Temple's bound by hand for the lowest S level of charges −3, −1, +9 with masses 8, 1, 72

Particles 1, 2 and 3 have charges −3, −1, +9 and masses 8, 1, 72, and move in continuous space. With ħ = 1,
H = p₁²/16 + p₂²/2 + p₃²/144 − 27/r₁ − 9/r₂ + 3/r₁₂,
where r₁ and r₂ are measured from particle 3 and p₃ = −p₁ − p₂.
The S sector has L = 0 and even parity. Its continuum starts at E∞ = −2624.4, the 1s energy of the pair (1, 3), whose reduced mass is 7.2. Enclose its lowest level E₁ with a single exponential, relative to the binding energy B = E∞ − E₁.

Bounds are rounded outwards (lower ones down, upper ones up). Gaps and the final percentages come from the printed numbers.

Removing the recoil. Particle 3's kinetic energy and a share of particle 1's attraction form a hydrogenic problem, so p₃²/144 − 2.7/r₁ ≥ −72 × 2.7²/2. That leaves an atom with a fixed centre:
H ≥ H′ = p₁²/16 + p₂²/2 − 24.3/r₁ − 9/r₂ + 3/r₁₂ − 262.44

The next level. Removing the positive term 3/r₁₂ lowers the first levels to −2664.9 (1s1s), −2634.52… (1s2s) and −2628.9 (1s3s). On 1s1s and 1s2s, r₁₂ has the matrix D ≈ [0.1669, −0.06203; −0.06203, 0.6667], and by Cauchy–Schwarz 1/r₁₂ is at least the operator that is D⁻¹ on them and 0 elsewhere (Bazley's projection). Adding 3D⁻¹ to their energies gives [−2646.28, 1.73; 1.73, −2629.86], with eigenvalues −2646.46 and −2629.68. 1s3s and the higher states stay put, so, rounding down, E₂ ≥ −2629.7. With no level in between, (H − E₁)(H + 2629.7) ≥ 0, which is Temple's E₁ ≥ ⟨H⟩ − σ²/(−2629.7 − ⟨H⟩) for a state with ⟨H⟩ < −2629.7 and variance σ².

An uncorrelated function. Take φ = exp(−194.5r₁ − 5.5r₂), with θᵢ the angle at particle i:
Hφ/φ ≈ −2642.436 + 1/(72r₁) − 493/(144r₂) + 3/r₁₂ − 14.86 cos θ₃.
Here ⟨1/r₁⟩ = 194.5, ⟨1/r₂⟩ = 5.5, ⟨1/r₁₂⟩ ≈ 5.492 and ⟨cos θ₃⟩ = 0, so ⟨H⟩ ≈ −2642.436 + 2.701 − 18.830 + 16.476 = −2642.089, which rounds up to −2642.08. Also ⟨1/r₁₂²⟩ ≈ 59.95, ⟨1/r₁²⟩ = 75660.5, ⟨1/(r₁r₁₂)⟩ ≈ 1069, ⟨1/r₂²⟩ = 60.5, ⟨1/(r₂r₁₂)⟩ ≈ 58.03, ⟨cos² θ₃⟩ = 1/3 and ⟨cos θ₃/r₁₂⟩ ≈ 0.1430. The covariances of 1/r₁, 1/r₂, 1/r₁₂ and cos θ₃ are
[37830, 0, 0.8060, 0; 0, 30.25, 27.82, 0; 0.8060, 27.82, 29.79, 0.1430; 0, 0, 0.1430, 0.3333].
Weighted by the coefficients in Hφ/φ, the diagonal gives 7.3 + 354.6 + 268.1 + 73.6 and the cross terms −584.2, so σ² ≈ 119.4. Subtracting 119.4/12.38 gives −2651.73 ≤ E₁ ≤ −2642.08.

A correlated function. Take φ = exp(−194.5r₁ − 5r₂ − 0.45r₁₂):
Hφ/φ ≈ −2639.888 + 1/(72r₁) − 283/(72r₂) + 3.50625/r₁₂ − 10.941 cos θ₁ − 2.25 cos θ₂ − 13.507 cos θ₃.
Here ⟨1/r₁⟩ ≈ 194.51, ⟨1/r₂⟩ ≈ 5.4493, ⟨1/r₁₂⟩ ≈ 5.4427, ⟨cos θ₁⟩ ≈ 0.025669, ⟨cos θ₂⟩ ≈ 0.99853 and ⟨cos θ₃⟩ ≈ 0.0023102, so ⟨H⟩ ≈ −2639.888 + 2.702 − 21.419 + 19.083 − 0.281 − 2.247 − 0.031 = −2642.081, which rounds up to −2642.08. The covariances of 1/r₁, 1/r₂, 1/r₁₂, cos θ₁, cos θ₂ and cos θ₃ are
[37833, 0.063253, 0.70281, −1.6624, 0.14056, −0.14962; 0.063253, 29.666, 27.339, 0.14056, −0.032935, −7.6199e-5; 0.70281, 27.339, 29.297, −8.3679e-4, −0.032551, 0.14056; −1.6624, 0.14056, −8.3679e-4, 0.33321, −1.6736e-4, −0.33249; 0.14056, −0.032935, −0.032551, −1.6736e-4, 1.4142e-4, −1.6933e-4; −0.14962, −7.6199e-5, 0.14056, −0.33249, −1.6933e-4, 0.33335].
Weighted by the coefficients in Hφ/φ, the diagonal gives 7.3 + 458.3 + 360.2 + 39.9 + 0.0007 + 60.8 and the cross terms −852.5, so σ² ≈ 74.0. Subtracting 74.0/12.38 gives −2648.06 ≤ E₁ ≤ −2642.08.

For scale, a separate calculation with 111 Hylleraas terms gives −2642.2074 ≤ E₁ ≤ −2642.2060, whose upper end gives B ≈ 17.8. These are several choices of exp(−αr₁ − βr₂ + γr₁₂), some tuned on a coarse grid:
choice | α, β, γ | E₁ ≤ | σ² | E₁ ≥ | gap/B
hydrogenic | 194.4, 8.8767…, 0 | −2637.81 | 827 | −2739.8 | 5.7
tuned for ⟨H⟩ at γ = 0 | 194.5, 6, 0 | −2642.181 | 128.043 | −2652.45 | 0.58
tuned for Temple at γ = 0 | 194.5, 5.5, 0 | −2642.08 | 119.4 | −2651.73 | 0.54
tuned for ⟨H⟩ | 194.5, 6, 0 | −2642.181 | 128.043 | −2652.45 | 0.58
tuned for Temple | 194.5, 5, −0.45 | −2642.08 | 74.0 | −2648.06 | 0.34
exact cusps | 194.4, 8.8767…, 8/3 | −2641.43 | 2620 | −2865 | 13

One more term, ψ = (1 + t f) exp(−194.5r₁ − 5r₂ − 0.45r₁₂), with t chosen for the lower bound:
f | t | E₁ ≤ | σ² | E₁ ≥ | gap/B
(r₁ − r₂)² | −0.12 | −2642.11 | 69.7 | −2647.73 | 0.32
r₁r₂ | 0.28 | −2642.08 | 68.3 | −2647.60 | 0.31
r₁ | 0.1 | −2642.08 | 66.13 | −2647.43 | 0.30
r₂² | 3.1 | −2640.35 | 70.9 | −2647.01 | 0.37
The table leaves out f = r₁₂, r₁₂², r₁r₂ cos θ₃, r₂ and (r₁₂ − r₂), each of which removes under 3% of the lower bound's error. For f = r₂², in Lehmann's form, E₁ ≥ −2629.7 + ‖(H + 2629.7)ψ‖²/⟨ψ|H + 2629.7|ψ⟩ ≈ −2629.7 − (227.3 + 30.12t + 2.526t²)/(12.38 + 2.232t + 0.06592t²), which at t = 3.1 is at least −2647.01.

Measured from −2642.2060, that function's upper bound is 10% of B higher and its lower bound 27% lower, against 130% without repulsion. Bazley's small matrix itself gives E₁ ≥ −2646.5, which is 24% lower, and so beats every Temple bound from these one- and two-term functions.